Three spinless fermions in a harmonic trap with a dimple, in one dimension

Three spinless fermions (ħ = m = 1) move in the continuum on the whole line, in the potential v(x) = 0.5x² − exp(−(x − 0.25)²/0.25). They have the Gaussian repulsion w(r) = 2 exp(−4r²). E is the lowest level, and E′ the second level.

Bounds, including those on v, orbital energies and Onsager's cost, are rounded outwards (lower ones down, upper ones up). Gaps come from the printed numbers.

Cutting the line at ±6 with Neumann conditions can only lower E, and v ≥ 17.999 outside. With one, two or three particles out there, their repulsion dropped and the rest bounded as below, the energy is at least 1.499 + 17.999 = 19.498, 0.026 + 2 × 17.999 = 36.024 or 3 × 17.999 = 53.997. So a lower bound for |x| < 6 holds on the whole line, up to 19.498.

Inside the cuts, orbitals 1 to 6 have energies of at least 0.026, 1.383, 2.370, 3.398, 4.408, 5.416. Dropping w gives E ≥ 0.026 + 1.383 + 2.370 = 3.779.

Onsager: w is positive definite, so the three particles with countercharges 0.5, 0.7 and 0.6 at −1.25, 0 and 1.25 have energy ≥ 0, self-terms included. In place of their repulsion, v gains 0.5w(|x + 1.25|) + 0.7w(|x|) + 0.6w(|x − 1.25|), at a cost of ½(3 + 0.5² + 0.7² + 0.6²)w(0) + 0.77w(1.25) + 0.3w(2.5) ≤ 4.103. The new levels inside the cuts give E ≥ 0.955 + 2.108 + 2.984 − 4.103 = 1.944, worse than dropping w.

A preliminary trial state gives E ≤ 4.03. Bazley's inequality w ≥ P[P(w + c)⁻¹P]⁻¹P − c holds for any projection P and shift c > 0. If P keeps the orbital products with energy under the cutoff 4.03 + 3c, all others stay at or above 4.03, and a finite matrix gives the bound. Projected singly, the pairs in the orbitals (1,2,3), even or odd under exchange, would trade means for harmonic means:
pair | number | ⟨w⟩ | 1/⟨1/(w + 0.2)⟩ − 0.2
(1,2) odd | 1 | 0.367 − 0.268 ≈ 0.099 | 0.034
(1,3) odd | 1 | 0.248 − 0.169 ≈ 0.079 | 0.027
(2,3) odd | 1 | 0.335 − 0.254 ≈ 0.081 | 0.024
First order is about 3.779 + 0.099 + 0.079 + 0.081 ≈ 4.038. The cutoff 4.63 keeps one state and gives 3.868. The best trial state's main configurations in the first eight orbitals have these uncertified weights.
orbitals | energy | in that matrix's lowest state | in the best trial state
(1,2,3) | 0.026 + 1.383 + 2.370 = 3.779 | 1.0000 | 0.9926
(1,3,4) | 0.026 + 2.370 + 3.398 = 5.794 | left out | 0.0041
(1,2,5) | 0.026 + 1.383 + 4.408 = 5.817 | left out | 0.0019
(1,3,6) | 0.026 + 2.370 + 5.416 = 7.812 | left out | 0.0002
(1,4,5) | 0.026 + 3.398 + 4.408 = 7.832 | left out | 0.0002
all others | – | under 0.0005 | 0.0010

Rayleigh–Ritz with walls at ±6 gives upper bounds, and gaps are relative to w's effect, 0.238.
c | cutoff | Neumann states | lower | upper | gap | time
0.2 | 4.63 | 1 | 3.86 | 4.05 | 80% | 40 ms
0.7 | 6.13 | 4 | 3.935 | 4.028 | 39% | 40 ms
1.5 | 8.53 | 11 | 3.975 | 4.025 | 21% | 40 ms
3 | 13.03 | 46 | 4.000 | 4.022 | 9.2% | 50 ms
5 | 19.03 | 155 | 4.0112 | 4.0188 | 3.2% | 70 ms
7 | 25.03 | 373 | 4.0146 | 4.0177 | 1.3% | 0.12 s
10 | 34.03 | 930 | 4.01625 | 4.01708 | 0.35% | 0.48 s
At the fixed cutoff 25.03, c = 0.35 gives 3.9895, c = 3.5 gives 4.0120, c = 7 gives 4.0146 and c = 7.7 gives only the omitted states' 25.03 − 3 × 7.7 = 1.93. Altogether 4.01625 ≤ E ≤ 4.01708.

The same method encloses the other states.
state | bound without w (inside the cuts) | main orbitals and weight | lower | upper | minus E
second level | 4.807 | (1,2,4), 99% | 5.04968 | 5.05054 | [1.03260, 1.03429]
third level | 5.794 | (1,3,4), 97% | 6.02824 | 6.02913 | [2.01116, 2.01288]

Other repulsions give:
w | E | E′ − E
0.2 exp(−4r²) | [3.80583, 3.80589] | [1.02868, 1.02880]
0.5 exp(−4r²) | [3.84347, 3.84373] | [1.02915, 1.02968]
exp(−4r²) | [3.90353, 3.90445] | [1.02972, 1.03158]
3 exp(−4r²) | [4.1152, 4.1209] | [1.0307, 1.0423]